A dilute three-dimensional Bose gas with a hard core and three repulsive steps

Spinless bosons fill space, with ħ = mass = 1 and a pair potential v(r) that is infinite for r < 0.1, 100 up to r = 0.5, 16 up to r = 0.7, 1 up to r = 1 and 0 beyond. We bound the ground-state energy per particle, e, in the thermodynamic limit, at the densities n = 0.0001, n = 5×10⁻⁸, n = 10⁻⁹ and n = 10⁻²⁰.

Bounds on e are rounded outwards (lower ones down, upper ones up), and the gaps between them come from the printed numbers. Each k² is rounded down.

Solve ∇²f = vf outwards, with sinh(κr)/r and cosh(κr)/r, κ = √v: κ = 10 gives f′/f = 8.007 at r = 0.5, κ = 4 gives f′/f = 3.330 at r = 0.7 and κ = 1 gives f′/f = 1.1162 at r = 1. Matching 1 − a/r gives the scattering length a = 1.1162/2.1162 = 0.5275. Energies marked * are in units of the dilute limit, 2πna.

Dyson's lemma. If −∇²f + vf = k²f has f > 0 and f′ ≥ 0 up to R, then integrating along rays in the other particles' Voronoi cells gives H ≥ k²X/2, where X counts the particles with a neighbour within R. The others form a packing, so their share is at most √2/(nR³) (Hales), and e ≥ k²(1 − share)/2.

From above, take such an f with f′(b) just above 0, scaled to 1 from b on. Its product over pairs has e = (n/2)∫g(v − ½∇²ln f) (Jackson–Feenberg). The bracket is nonnegative, and as f ≤ 1 the pair distribution obeys g ≤ f²/(1 − h)², with h = n∫(1 − f²). So e ≤ e₂/(1 − h)², where e₂ = (n/2)∫(f′² + vf²).

Quantity | n = 0.0001 | n = 5×10⁻⁸ | n = 10⁻⁹ | n = 10⁻²⁰
na³ | 0.0000147 | 7.34×10⁻⁹ | 1.47×10⁻¹⁰ | 1.47×10⁻²¹
R | 30 | 370 | 1300 | 7×10⁶
k² | 0.0000605 | 3.13×10⁻⁸ | 7.2×10⁻¹⁰ | 4.61×10⁻²¹
packed share | 0.524 | 0.558 | 0.6437 | 0.412
e* ≥ | 0.0434 | 0.0417 | 0.0387 | 0.0408
b | 10 | 150 | 500 | 2×10⁶
h | 0.0136 | 0.00150 | 0.000333 | 5.32×10⁻⁸
e₂* | 1.0669 | 1.0042 | 1.0013 | 1.0000
e* ≤ | 1.0966 | 1.0073 | 1.0020 | 1.0001

Cells (Lieb–Yngvason). In Neumann cells of side ℓ, keep a share η of the kinetic energy, with gap Δ = ηπ²/(2ℓ²), and turn the rest into UX, with U = (1 − η)k²/2. In the constant state |0⟩ of p particles, let q be the chance that a pair is within R, and q₀ ≤ 1 its value without walls. Then ⟨X⟩ ≥ x = p(q/q₀)(1 − (1 − q₀)^(p−1)), and counting pairs gives ⟨X²⟩/⟨X⟩ ≤ w = min(p, p(p − 1)q[2 + (p − 2)(4q₀ + (p − 3)q)]/x). Since X ≥ X|0⟩⟨0|X/⟨X⟩, the cell's energy Eₚ is at least the smaller root of E² − (Δ + Uw)E + ΔUx, and E₁ = 0. If Eₚ ≥ μp − c up to a p at which Eₚ ≥ μp, superadditivity extends that to all p, and e ≥ μ − c/(nℓ³). The tables show a few p, and their x, w and Eₚ* use unrounded inputs.

n = 0.0001: ℓ = 28, R = 12, k² = 0.000993 and η = 0.32 give Δ* = 6.08, U* = 1.02 and q = 0.1929. Take μ* = 0.3014.
p | 2 | 4 | 6
x | 0.3857 | 1.635 | 3.035
w | 2.000 | 4.000 | 6.000
Eₚ* | 0.3058 | 1.121 | 1.810
Eₚ* − μ*p | −0.297 | −0.0846 | 0.0016
The worst of all p ≤ 6 is p = 1, so e* ≥ 0.3014 − 0.3014/2.1952, which certifies 0.164.

n = 5×10⁻⁸: ℓ = 460, R = 97, k² = 0.00000175 and η = 0.25 give Δ* = 35.2, U* = 3.96 and q = 0.03061. Take μ* = 0.6759.
p | 2 | 4 | 9 | 13
x | 0.06122 | 0.3531 | 1.924 | 3.868
w | 2.000 | 2.471 | 5.024 | 8.761
Eₚ* | 0.1988 | 1.122 | 5.395 | 8.827
Eₚ* − μ*p | −1.153 | −1.5816 | −0.6881 | 0.0403
The worst of all p ≤ 13 is p = 4, so e* ≥ 0.6759 − 1.5816/4.8668, which certifies 0.350.

n = 10⁻⁹: ℓ = 2100, R = 320, k² = 4.84×10⁻⁸ and η = 0.2 give Δ* = 67.5, U* = 5.84 and q = 0.01241. Take μ* = 0.8871.
p | 2 | 4 | 9 | 17 | 25
x | 0.02482 | 0.1467 | 0.8485 | 3.025 | 6.305
w | 2.000 | 2.175 | 3.092 | 6.132 | 11.39
Eₚ* | 0.1238 | 0.7279 | 4.108 | 13.24 | 22.24
Eₚ* − μ*p | −1.6504 | −2.8205 | −3.8759 | −1.8407 | 0.0625
The worst of all p ≤ 25 is p = 9, so e* ≥ 0.8871 − 3.8759/9.261, which certifies 0.468.

n = 10⁻²⁰: ℓ = 2.6×10⁷, R = 770000, k² = 3.46×10⁻¹⁸ and η = 0.023 give Δ* = 5070, U* = 51.0 and q = 0.0001052. Take μ* = 1.8165.
p | 2 | 88 | 176 | 446 | 715
x | 0.0002104 | 0.8018 | 3.210 | 20.39 | 51.68
w | 2.000 | 2.820 | 5.293 | 23.45 | 57.91
Eₚ* | 0.010520 | 40.070 | 160.25 | 1001.2 | 2359.0
Eₚ* − μ*p | −3.62248 | −119.782 | −159.454 | 191.041 | 1060.2025
The worst of all p ≤ 715 is p = 176, so e* ≥ 1.8165 − 159.454/175.76, which certifies 0.909.

Result | n = 0.0001 | n = 5×10⁻⁸ | n = 10⁻⁹ | n = 10⁻²⁰
e* ≥, cells reoptimized for Temple's Ux(Δ − Uw)/(Δ − Ux) | 0.141 | 0.311 | 0.448 | 0.908
best gap/upper bound | 85% | 65% | 53% | 9.1%